Testing seven moments of two boson modes

The a are boson annihilation operators. Does any state have these means?
  (a) ⟨a₁²⟩ = 0.3, ⟨a₁†a₁⟩ = 0.02, ⟨a₂†a₂⟩ = 1.58, ⟨a₁²a₂²⟩ = −0.2, ⟨a₁†a₁a₂²⟩ = 0.3, ⟨a₂†a₁²a₂⟩ = −0.1, ⟨a₁†a₂†a₁a₂⟩ = 0.3
  (b) ⟨a₁²⟩ = −0.02, ⟨a₁†a₁⟩ = 0.12, ⟨a₂†a₂⟩ = 0.74, ⟨a₁²a₂²⟩ = 0.4, ⟨a₁†a₁a₂²⟩ = 0.2, ⟨a₂†a₁²a₂⟩ = −0.2, ⟨a₁†a₂†a₁a₂⟩ = 0.22
  (c) ⟨a₁²⟩ = 0.14, ⟨a₁†a₁⟩ = 0.18, ⟨a₂†a₂⟩ = 0.38, ⟨a₁²a₂²⟩ = 0.3, ⟨a₁†a₁a₂²⟩ = −0.4, ⟨a₂†a₁²a₂⟩ = 0.1, ⟨a₁†a₂†a₁a₂⟩ = 0.36
  (d) ⟨a₁²⟩ = −0.3, ⟨a₁†a₁⟩ = 1.18, ⟨a₂†a₂⟩ = 1.22, ⟨a₁²a₂²⟩ = 0.5, ⟨a₁†a₁a₂²⟩ = 0.6, ⟨a₂†a₁²a₂⟩ = 0.1, ⟨a₁†a₂†a₁a₂⟩ = 0.28

(a) For A = x₁·a₁†a₂† + x₂·a₂†a₁ + x₃·a₁a₂ with real x, every state has ⟨A†A⟩ = xᵀMx ≥ 0. Here Mᵢⱼ is the real part of ⟨Oᵢ†Oⱼ⟩, for the operators O in A. The given means are real, so the adjoint of each operator has the same mean:
  M₁₁ = 1 + ⟨a₁†a₁⟩ + ⟨a₂†a₂⟩ + ⟨a₁†a₂†a₁a₂⟩; M₁₂ = ⟨a₁²⟩ + ⟨a₂†a₁²a₂⟩; M₁₃ = ⟨a₁²a₂²⟩
  M₂₂ = ⟨a₁†a₁⟩ + ⟨a₁†a₂†a₁a₂⟩; M₂₃ = ⟨a₁†a₁a₂²⟩
  M₃₃ = ⟨a₁†a₂†a₁a₂⟩
With the given numbers, M = [[2.9, 0.2, −0.2], [0.2, 0.32, 0.3], [−0.2, 0.3, 0.3]]. No principal 2 × 2 minor is negative. Completing squares,
  50xᵀMx = (5/3)(−2x₁ + 3x₂ + 3x₃)² + (20x₁ + x₂)² − (785/3)x₁².

The squared forms are independent, so a negative coefficient makes xᵀMx negative for some x, and no state has these means. For example, A = 5a₁a₂ − 5a₂†a₁ + a₁†a₂† demands 1 − 10⟨a₁²⟩ + 26⟨a₁†a₁⟩ + ⟨a₂†a₂⟩ + 10⟨a₁²a₂²⟩ − 10⟨a₂†a₁²a₂⟩ − 50⟨a₁†a₁a₂²⟩ + 51⟨a₁†a₂†a₁a₂⟩ ≥ 0, but 1 − 10·0.3 + 26·0.02 + 1.58 + 10·(−0.2) − 10·(−0.1) − 50·0.3 + 51·0.3 = −0.6.

(b) With the given numbers, M = [[2.08, −0.22, 0.4], [−0.22, 0.34, 0.2], [0.4, 0.2, 0.22]]. Completing squares,
  50xᵀMx = (1/11)(20x₁ + 10x₂ + 11x₃)² + (3/319)(−107x₁ + 29x₂)² − (1161/29)x₁².

No state has these means: A = −3a₁a₂ + 2a₂†a₁ + a₁†a₂† demands 1 + 4⟨a₁²⟩ + 5⟨a₁†a₁⟩ + ⟨a₂†a₂⟩ − 6⟨a₁²a₂²⟩ + 4⟨a₂†a₁²a₂⟩ − 12⟨a₁†a₁a₂²⟩ + 14⟨a₁†a₂†a₁a₂⟩ ≥ 0, but 1 + 4·(−0.02) + 5·0.12 + 0.74 − 6·0.4 + 4·(−0.2) − 12·0.2 + 14·0.22 = −0.26.

(c) With the given numbers, M = [[1.92, 0.24, 0.3], [0.24, 0.54, −0.4], [0.3, −0.4, 0.36]]. Completing squares,
  50xᵀMx = (1/18)(15x₁ − 20x₂ + 18x₃)² + (43/9)(6x₁ + x₂)² − (177/2)x₁².

No state has these means: A = −3a₁a₂ − 2a₂†a₁ + a₁†a₂† demands 1 − 4⟨a₁²⟩ + 5⟨a₁†a₁⟩ + ⟨a₂†a₂⟩ − 6⟨a₁²a₂²⟩ − 4⟨a₂†a₁²a₂⟩ + 12⟨a₁†a₁a₂²⟩ + 14⟨a₁†a₂†a₁a₂⟩ ≥ 0, but 1 − 4·0.14 + 5·0.18 + 0.38 − 6·0.3 − 4·0.1 + 12·(−0.4) + 14·0.36 = −0.24.

(d) With the given numbers, M = [[3.68, −0.2, 0.5], [−0.2, 1.46, 0.6], [0.5, 0.6, 0.28]]. Completing squares,
  50xᵀMx = (1/14)(25x₁ + 30x₂ + 14x₃)² + (1/427)(−445x₁ + 61x₂)² − (39577/122)x₁².

No state has these means: A = −4a₁a₂ + 2a₂†a₁ + a₁†a₂† demands 1 + 4⟨a₁²⟩ + 5⟨a₁†a₁⟩ + ⟨a₂†a₂⟩ − 8⟨a₁²a₂²⟩ + 4⟨a₂†a₁²a₂⟩ − 16⟨a₁†a₁a₂²⟩ + 21⟨a₁†a₂†a₁a₂⟩ ≥ 0, but 1 + 4·(−0.3) + 5·1.18 + 1.22 − 8·0.5 + 4·0.1 − 16·0.6 + 21·0.28 = −0.4.